A particle in an octomino

· · A ·
B C D E
F · · G
H · · ·

A to H are unit squares. Bound the lowest eigenvalue λ of the continuum −∇² in the lettered region, with ψ = 0 on its walls. How much does λ rise when one square is removed?

Bounds, including those on each rise, are rounded outwards (lower ones down, upper ones up). Gaps and rises come from the printed bounds.

Enlarging the region lowers λ, so the enclosing 4×4 box gives λ ≥ π²(1/16 + 1/16) ≥ 1.233. Rounding it into a disc of the same area 8 also lowers it (Faber–Krahn), so λ ≥ 2.4048²π/8 ≥ 2.271. Along a wall-to-wall chord of length ℓ, the kinetic energy is at least π²/ℓ² per unit probability. Summed over the axis-parallel chords through a point, 1/ℓ² is 1/16 + 1/9 = 25/144 in B; 1/16 + 1/4 = 5/16 in D and E; 1/16 + 1 = 17/16 in C; 1/9 + 1 = 10/9 in F and H; 1/4 + 1 = 5/4 in A and G. So λ ≥ 25π²/144 ≥ 1.713.

The inscribed 4×1 rectangle BCDE gives λ ≤ 17π²/16 ≤ 10.49. A better trial state mixes the normalized ground states of four rectangles, each extended by zero: u₁ on BCDE (4×1, level 10.49), u₂ on BFH (1×3, level 10.97), u₃ on AD (1×2, level 12.34) and u₄ on EG (1×2, level 12.34). Where they overlap, (∫uᵢuⱼ, ∫∇uᵢ·∇uⱼ) is (0.0859, 0.148) for u₁u₂; (0.347, 1.08) for u₁u₃; (0.144, 0.445) for u₁u₄. These are rounded to the safe side, and ψ = 10u₁ + 3u₂ + 6u₃ + 2u₄ has ∫ψ² ≥ 201.554 and ∫|∇ψ|² ≤ 1797.61, so λ ≤ 8.919.

Hersch's method gives each shared edge its own number p, and adds p∫ψ² over that edge to the energy on one side and −p∫ψ² on the other, which changes nothing in total. Each square then separates into intervals with these Robin coefficients at their ends (∞ at walls), and λ is at least the lowest square's level. The table gives each interval's two coefficients and its ground state, with rounded constants and coordinates measured within the square, and adds up the exact levels, each rounded down.

square | x ends: ground state | y ends: ground state | level ≥
A | (∞, ∞): sin(πx) | (−1.9, ∞): sinh(1.80(1−y)) | 9.86 − 3.24 = 6.62
B | (∞, −0.4): sin(1.26x) | (1.8, ∞): sin(2.25(1−y)) | 1.59 + 5.04 = 6.63
C | (0.4, −1.7): cosh(1.76x + 0.23) | (∞, ∞): sin(πy) | −3.12 + 9.86 = 6.74
D | (1.7, 0.4): cos(1.25x − 0.94) | (∞, 1.9): sin(2.27y) | 1.55 + 5.14 = 6.69
E | (−0.4, ∞): sin(1.26(1−x)) | (1.9, ∞): sin(2.27(1−y)) | 1.59 + 5.14 = 6.73
F | (∞, ∞): sin(πx) | (1.9, −1.8): sinh(1.80y + 1.8) | 9.86 − 3.24 = 6.62
G | (∞, ∞): sin(πx) | (∞, −1.9): sinh(1.80y) | 9.86 − 3.24 = 6.62
H | (∞, ∞): sin(πx) | (∞, −1.9): sinh(1.80y) | 9.86 − 3.24 = 6.62

Hence λ ≥ 6.62, set by A, F, G and H. Subdividing tightens this. Each row below uses the optimal p on its grid for the lower bound, and Rayleigh–Ritz with piecewise biquadratic functions for the upper one. Graded parts grow as 1:3:5:… from both ends.

parts per side | numbers p | functions | lower | upper | gap/upper | time
1 | 7 | 15 | 6.70 | 7.97 | 16% | 7 ms
2 equal | 46 | 93 | 7.04 | 7.84 | 10% | 10 ms
4 equal | 220 | 441 | 7.37 | 7.76 | 5.0% | 30 ms
8 equal | 952 | 1905 | 7.55 | 7.73 | 2.3% | 90 ms
8 graded | 952 | 1905 | 7.630 | 7.713 | 1.1% | 90 ms
16 graded | 3952 | 7905 | 7.686 | 7.710 | 0.31% | 0.4 s

The certificate's 6.62 closes 80% of the gap between Faber–Krahn's 2.271 and the upper bound 7.710.

Removing a square can only raise λ. The same method encloses the new level, here for six of the squares, favouring the well-occupied ones, beside the (uncertified) probability that each held before. Rises are measured from [7.686, 7.710].

removed | probability | lower | upper | rise
A | 11% | 9.094 | 9.120 | 17% to 19%
B, which cuts off FH | 1.4% | 7.729 | 7.771 | 0.24% to 1.2%
C, which cuts off BFH | 9.3% | 8.626 | 8.669 | 11% to 13%
D, which cuts off A and EG | 56% | 9.380 | 9.407 | 21% to 23%
E, which cuts off G | 20% | 8.940 | 8.969 | 15% to 17%
H | <0.1% | 7.671 | 7.712 | at most 0.34%